Exactly solvable pieces for the spin-3/2 Heisenberg model on a bond-depleted body-centred cubic lattice, J = (2/3, 1)

Spins 3/2 sit on an infinite body-centred cubic lattice with 1/5 of its bonds removed. Its 3D cell has five sites (A, B1 to B4), and B2(1,0,0) is B2 shifted by (1,0,0) cells. Each cell's 16 bonds form two symmetry classes:
class 1, J₁ = 2/3: B1–B2, B1–B2(1,0,0), B1–B3, B1–B3(−1,0,0), B2–B4, B2–B4(−1,0,0), B3–B4, B3–B4(1,0,0) (making one-dimensional strands)
class 2, J₂ = 1: A–B1(0,0,−1), A–B1(−1,0,−1), A–B2, A–B2(1,0,0), A–B3(0,−1,−1), A–B3(−1,−1,−1), A–B4(0,−1,0), A–B4(1,−1,0) (making one-dimensional strands)
H = Σ J Sᵢ·Sⱼ counts each bond once, with ħ = 1. Bound the ground-state energy per site, e.

Decimal bounds are rounded outwards (lower ones down, upper ones up). Gaps and percentages come from the printed numbers.

Let cₖ be the mean of ⟨S·S⟩ over class k. The classes have 8/5 and 8/5 bonds per site, so e = (16/15)c₁ + (8/5)c₂. An operator inequality on a small piece, averaged over its symmetry copies, constrains c₁ and c₂ in any state. Minimizing e under such constraints gives a lower bound. A piece's sites are numbered as listed, and a sum of spins shares its letter with its quantum number.

Single bonds allow −15/4 ≤ c₁, c₂ ≤ 9/4, so e ≥ −10, with the optimum c = (−15/4, −15/4).

Stars.
(a) On the six-arm star {B1, B2, B3, A(0,0,1), B2(1,0,0), B3(−1,0,0), A(1,0,1)}, K = S₂+…+S₇ and T = S₁+K give S₁·K = (1/2)T(T+1) − (1/2)K(K+1) − 15/8, with minimum −15 at (K, T) = (9, 15/2) (next −27/2 at (8, 13/2), then −12 at (7, 11/2)). Its bonds 1–2, 1–3, 1–5, 1–6 (class 1) and 1–4, 1–7 (class 2) give 4c₁ + 2c₂ ≥ −15, which the last optimum's −45/2 violates.
(b) On the eight-arm star {A, B2, B1(0,0,−1), B2(1,0,0), B4(0,−1,0), B1(−1,0,−1), B3(0,−1,−1), B4(1,−1,0), B3(−1,−1,−1)}, K = S₂+…+S₉ and T = S₁+K give S₁·K = (1/2)T(T+1) − (1/2)K(K+1) − 15/8, with minimum −39/2 at (K, T) = (12, 21/2) (next −18 at (11, 19/2), then −33/2 at (10, 17/2)). Its eight bonds of class 2 give 8c₂ ≥ −39/2, which the last optimum's −30 violates.
By (a) and (b), e = (4/15)(4c₁ + 2c₂) + (2/15)(8c₂) ≥ −4 − 13/5 = −33/5, now at c = (−81/32, −39/16).

Complete multipartite pieces.
(c) On the complete bipartite graph of 2 + 4 sites {A, A(1,0,0), B1(0,0,−1), B2(1,0,0), B3(0,−1,−1), B4(1,−1,0)}, K = S₁+S₂, L = S₃+S₄+S₅+S₆ and T = K+L give K·L = (1/2)T(T+1) − (1/2)L(L+1) − (1/2)K(K+1), with minimum −21 at (K, L, T) = (3, 6, 3) (next −18 at (3, 5, 2)). Its eight bonds of class 2 give 8c₂ ≥ −21, which the last optimum's −39/2 satisfies.
They gain nothing, as c = (−81/32, −39/16) still satisfies all 4 inequalities kept for these pieces. The others aren't listed here.

Trial states give upper bounds.
Put B2 and B3 down and A, B1 and B4 up, reversing with each step along the second or third axis. Then 8 of 8 and 8 of 8 bonds are antiparallel, so c = (−9/4, −9/4) and e ≤ −6.
On each antiparallel bond, with i up and j down, now apply exp(−2iθ SˣᵢSʸⱼ), and write s = sin θ, u = cos θ. These gates commute, and a partner of spin S shortens a site's mean spin by u^(2S). Summing 2S over a site's partners gives m = 24 (A) and 18 (B1, B2, B3, B4). With g = uᵐ⁻¹, a gated bond's ⟨S·S⟩ is multiplied by gᵢgⱼ + s(gᵢ + gⱼ):
  c₁ = −(9/4)u³⁴ − (9/2)su¹⁷
  c₂ = −(9/4)u⁴⁰ − (9/4)su¹⁷ − (9/4)su²³
At s = 0.05, c ≈ (−2.3765, −2.3596) and e ≤ −6.3102.

Each row keeps the pieces above it, except in the last column. Gaps run from the exact fractions above to the −6.3102 of the gated state, relative to its magnitude.
pieces added | inequalities kept for these pieces (the strongest for each left side) | e ≥ | gap | e ≥ from these and single bonds
single bonds | 4 | −10.0000 | 58% | −10.0000
stars | 6 | −6.6000 | 4.6% | −6.6000
complete multipartite pieces | 4 | −6.6000 | 4.6% | −7.0000
The last column also rests on:
  8c₁ ≥ −21, from equal weights on the complete bipartite graph of 2 + 4 sites {B1, B4, B2, B3, B2(1,0,0), B3(−1,0,0)}
  for complete multipartite pieces, e = (1/5)(8c₂) + (2/15)(8c₁) ≥ −21/5 − 14/5 = −7
Of the inequalities kept in all rows together, six aren't printed above, as no bound in the table needs them.

So −6.6000 ≤ e ≤ −6.3102. The gated state leaves slack 0.7748 in (a) and 0.6232 in (b). Multiplied by 4/15 and 2/15, that is 71% and 29% of the gap of 0.2898. With e ≤ −6.3102, single bonds and the lettered inequalities force −2.668 ≤ c₁ ≤ −2.259; −2.438 ≤ c₂ ≤ −2.165. Separable pairs have c₁ ≥ −9/4, so there are entangled bonds in class 1.